CH₃ torsion in (E)-prop-1-en-1-ol: the A–E splitting

The CH₃ group of (E)-prop-1-en-1-ol (SMILES C/C=C/O), with the dihedral C–C–O–H near 0°, turns about its C–C bond. In cm⁻¹, on 2π-periodic functions,

H = −6.87 d²/dφ² + V, V = 733(1 − cos 3φ)/2 − 5(1 − cos 6φ)/2.

V was fitted to MP2/def2-TZVP energies along a relaxed scan, and F = 6.87 comes from the reduced moment of inertia; the rounded numbers define H.

H mixes the waves exp(imφ) only within a class of m modulo 3. Let E_A and E_E be the lowest levels for m ≡ 0 and m ≡ 1, and bound δ = E_E − E_A. All claims are about this model, not about experiment.

Bounds, including derived ones, are rounded outwards (lower ones down, upper ones up). Widths, ratios and the difference of two Ritz values come from the printed numbers.

With c = cos 3φ, V = 361.5 − 366.5c + 5c² ≥ 0. The positive function exp(bc) has local energy Hψ/ψ = V + 61.83(bc − b²(1 − c²)). At b = 1.57 that is 209.0952 − 269.4269c + 157.4048c², least at c = 0.856, so by Barta's inequality both levels are at least 93.80.

In plane waves the diagonal is 6.87m² + 364, and m is coupled to m ± 3 by −183.25 and to m ± 6 by 1.25. For E_E keep the 5 waves m = −5, −2, 1, 4, 7, whose diagonal entries are 535.75, 391.48, 370.87, 473.92, 700.63. The lowest eigenvector of this block is about (0.245, 0.580, 0.664, 0.386, 0.117), and gives E_E ≤ 105.02.

Since V ≥ 0 and E_E ≤ 105.1, on the omitted waves H − E_E is at least the diagonal matrix 6.87m² − 105.1, which is 334.58 at m = −8, 581.9 at m = 10, 726.17 at m = −11 and 1055.93 at m = 13, and larger beyond. Eliminating them (a Schur complement) therefore takes at most Σₘ H_am H_mb/(6.87m² − 105.1) from the block, as a matrix in a and b. The corners lose 183.25²/334.58 + 1.25²/726.17 = 100.37 at m = −5 and 183.25²/581.9 + 1.25²/1055.93 = 57.710 at m = 7; the off-diagonal entries beside them lose −0.685 and −0.394, and the diagonal loses 0.00467 at m = −2 and 0.00269 at m = 4. With 96.68 subtracted from its diagonal, the lowered block has the positive pivots 338.7, 196.4, 104.5, 59.80, 0.32. So E_E ≥ 96.68.

Keeping more waves of least |m| in each class gives:

waves | E_A | E_E | δ | width/final δ | time
1 | ≤ 364.0 | ≤ 370.9 | no bound | – | <1 ms
3 | [−36, 135] | [−659, 139] | [−794, 175] | 510000 | 6 ms
5 | [98.92, 103.93] | [96.68, 105.02] | [−8, 7] | 7900 | 20 ms
7 | [101.21, 101.35] | [101.17, 101.43] | [−0.18, 0.22] | 210 | 30 ms
9 | [101.2547, 101.2564] | [101.2561, 101.2600] | [−0.0003, 0.0053] | 2.9 | 40 ms
11 | [101.2550603, 101.2550701] | [101.256965, 101.256995] | [0.001894, 0.001935] | 0.021 | 70 ms
13 | [101.255061730, 101.255061763] | [101.25696968, 101.25696980] | [0.00190791, 0.00190807] | 8.4×10⁻⁵ | 90 ms

With 1 wave the omitted floor, 61.83 at |m| = 3, is not above the rounded upper bound 364, so E_A has no Schur bound. Barta's bound misses E_A by 7.5, or 3900 times δ, and the Schur bound overtakes it with 5 waves. The two levels' brackets separate with 11 waves. The difference of two Ritz values is no bound: with 7 waves it is 0.080. For (E)-prop-1-en-1-ol the splitting is 57.197 to 57.203 MHz, 0.000278 of the free rotor's value 6.87 cm⁻¹.

Changing one thing at a time:

change | waves | E_A | δ | lower end/0.00190791
CD₃ (F = 4.19) | 17 | [79.741, 79.742] | [3.658×10⁻⁵, 3.659×10⁻⁵] | 0.0192
CT₃ (F = 3.28) | 19 | [70.790, 70.791] | [3.518×10⁻⁶, 3.519×10⁻⁶] | 0.00184
cos 6φ term dropped | 15 | [102.41, 102.42] | [0.00184317, 0.00184318] | 0.966
coefficient 733 lowered to 620 | 13 | [92.611, 92.612] | [0.005057, 0.005058] | 2.65
coefficient 733 raised to 840 | 15 | [108.83, 108.84] | [0.0008035, 0.0008036] | 0.421

Without the term in cos 6φ H is Mathieu's operator with q = 733/61.83 ≈ 11.8551. The deep-well formula 370.98·√(2/π)·q^(3/4)·exp(−4√q) gives 0.001974, which is 1.07 times the certified 0.00184317.

Gaps and ratios use the printed bounds unless stated. Intermediate decimals and uncertified values are each rounded from full precision. The final splitting is the row with 13 waves.